Barta's bound for the XY model on a 17-site fragment of the kagome lattice

For 17 spins 1/2, H = Σ (−SᵢˣSⱼˣ − SᵢʸSⱼʸ) over 23 bonds: the path 7–8–…–14, 1–2, 1–4, 2–5, 3–7, 3–8, 4–9, 4–10, 5–11, 5–12, 6–13, 6–14, 10–15, 11–15, 15–16, 15–17, 16–17. Bound the lowest energy E with total Sᶻ = 1/2, and the step from E to the lowest energy with Sᶻ = 3/2.

Bounds are rounded outwards (lower ones down, upper ones up) unless marked “about”, and the stars' minima are rounded down. Errors and the step's range come from the printed bounds.

Every exchange element is −1/2, though the graph has odd loops, so E ≥ min Hψ/ψ for any ψ > 0 on the 24,310 configurations with 8 spins down. If a counts antiparallel bonds, ψ = 1 has Hψ/ψ = −0.5a. As a is at most 17 and averages 23×2×8×9/(17×16) = 207/17, −8.5 ≤ E ≤ −6.088.

Take ψ = tᵃ with t = 1.13. Exchanging an antiparallel bond's spins adds −½t^(the change in a) to the diagonal energy. The worst configuration at each a:
a | configurations | down spins of the worst | Hψ/ψ
17 | 272 | {1,3,5,6,9,10,12,16} | −½(7 + 5t⁻¹ + 3t⁻² + 2t⁻³) ≥ −7.581
16 | 1168 | {1,5,6,8,9,12,15,16} | −½(3t + 5 + 5t⁻¹ + 3t⁻²) ≥ −7.583
15 | 2496 | {2,3,4,7,10,12,13,16} | −½(5t + 6 + 3t⁻¹ + t⁻²) ≥ −7.545
14 | 3454 | {3,4,5,6,9,12,16,17} | −½(2t² + 6t + 4 + 2t⁻¹) ≥ −7.552
13 | 4056 | {4,5,6,8,9,12,16,17} | −½(t³ + 2t² + 7t + 2 + t⁻¹) ≥ −7.396
12 | 3919 | {4,5,8,9,12,13,16,17} | −½(2t³ + 2t² + 8t) ≥ −7.240
11 | 3348 | {1,4,8,9,12,13,16,17} | −½(3t³ + 4t² + 4t) ≥ −6.979
10 | 2500 | {3,6,7,10,11,14,15,16} | −½(4t³ + t² + 4t + 1) ≥ −6.285
9 | 1536 | {4,5,6,8…12} | −½(2t⁴ + 2t³ + t² + 2t + 1 + t⁻¹) ≥ −5.785
8 | 903 | {4,5,8…13} | −½(2t⁴ + 2t³ + 4t) ≥ −5.334
7 | 428 | {3,4,5,8…12} | −½(3t⁴ + 2t³ + t + 1) ≥ −4.954
6 | 142 | {3,5,7,11,12,15,16,17} | −½(3t⁴ + t³ + 2t) ≥ −4.298
5 | 72 | {1,2,3,5,7,8,11,12} | −½(4t⁴ + t³) ≥ −3.983
4 | 14 | {1,2,4,5,9,10,11,12} | −½(4t⁴) ≥ −3.261
3 | 2 | {1,2,3,4,7,8,9,10} | −½(2t⁴ + t³) ≥ −2.352
So E ≥ −7.583. Raising t worsens the row a = 14, and lowering it a = 16. Numerically, those values of a hold 22% and 21% of the true state's weight.

For comparison, a star of d bonds with Sᶻ = m has its lowest level at −Δ/4 − ½√((d+1)²/4 + (Δ² − 1)m²) if |m| ≤ (d − 1)/2, where Δ = 0 is the zz coupling. Its polarized states, at Δd/4, lie higher. H is half the sum of the stars of 2, 3 and 4 bonds around every site, with the minima −½√(1.5² − 1×0.5²), −4/4 and −½√(2.5² − 1×0.5²), so E ≥ ½(−8×0.708 − 6×1 − 3×1.225) = −7.6695.

The eigenvector certifies −6.92227 ≤ E ≤ −6.92226. Barta's and Rayleigh's bounds, each optimized, with parameters counted after symmetry and errors relative to that upper end:
  tᵃ (1 parameter): −7.572 (9.4%) and −6.713 (3.0%)
  a factor per bond and site (19 parameters, 0.2 s): −7.455 (7.7%) and −6.854 (0.99%)
  + pairs at distance 2 (30 parameters, 0.8 s): −7.109 (2.7%) and −6.910 (0.18%)
  + all pairs (50 parameters, 2 s): −6.988 (0.95%) and −6.9209 (0.020%)
Rayleigh's best t is about 1.293, and at its unrounded value Barta's bound is about −9.2.

With 7 spins down, such functions give [−6.857, −6.7632]. So by them alone the step lies between −6.857 + 6.9209 = 0.0639 and −6.7632 + 6.988 = 0.2248. That sector's eigenvector certifies [−6.76548, −6.76547], and the two eigenvectors narrow the difference to [0.15678, 0.1568].